Pairing the squares of a quadratic Hamiltonian

A particle in the plane has coordinates x, y and momenta p, q, with [x, p] = [y, q] = i. Find the lowest energy E₀ of H = (−6y + p + q)² + (3x + q)² + (2x + 2y)² + y².

E₀ is rounded down, and the product state's energy is rounded up. Percentages come from the rounded numbers as printed.

Number the squared operators in order, with [Lⱼ, Lₖ] = icⱼₖ. Then Lⱼ² + Lₖ² ≥ |cⱼₖ|, the difference being (Lⱼ ± iLₖ)†(Lⱼ ± iLₖ). The pairings give
  c₁₂ = −3 − 6 = −9 and c₃₄ = 0: H ≥ 9
  c₁₃ = −2 − 2 = −4 and c₄₂ = 1: H ≥ 5
  c₁₄ = −1 and c₂₃ = −2: H ≥ 3

Rotating L₂, L₃ and L₄ keeps H, and turns the first pairing's bound into n·(e ± b) for any unit vector n, where e and b are the two columns above. A rotation of all four makes two pairs that commute with each other, so the best n is sharp. Here e + b = (−9, −3, −3) and e − b = (−9, −5, 1), with squared lengths 99 and 107. So E₀ = √107 > 10.3440.

With symmetrized products, H = 13x² + 8xy + 6xq + 41y² − 12yp − 12yq + p² + 2pq + 2q². The best centred product state has √(13·1) + √(41·2 − 6²) = √13 + √46 < 10.3879, which is 0.42% too high, while the best plain pairing, 9, is 13% too low.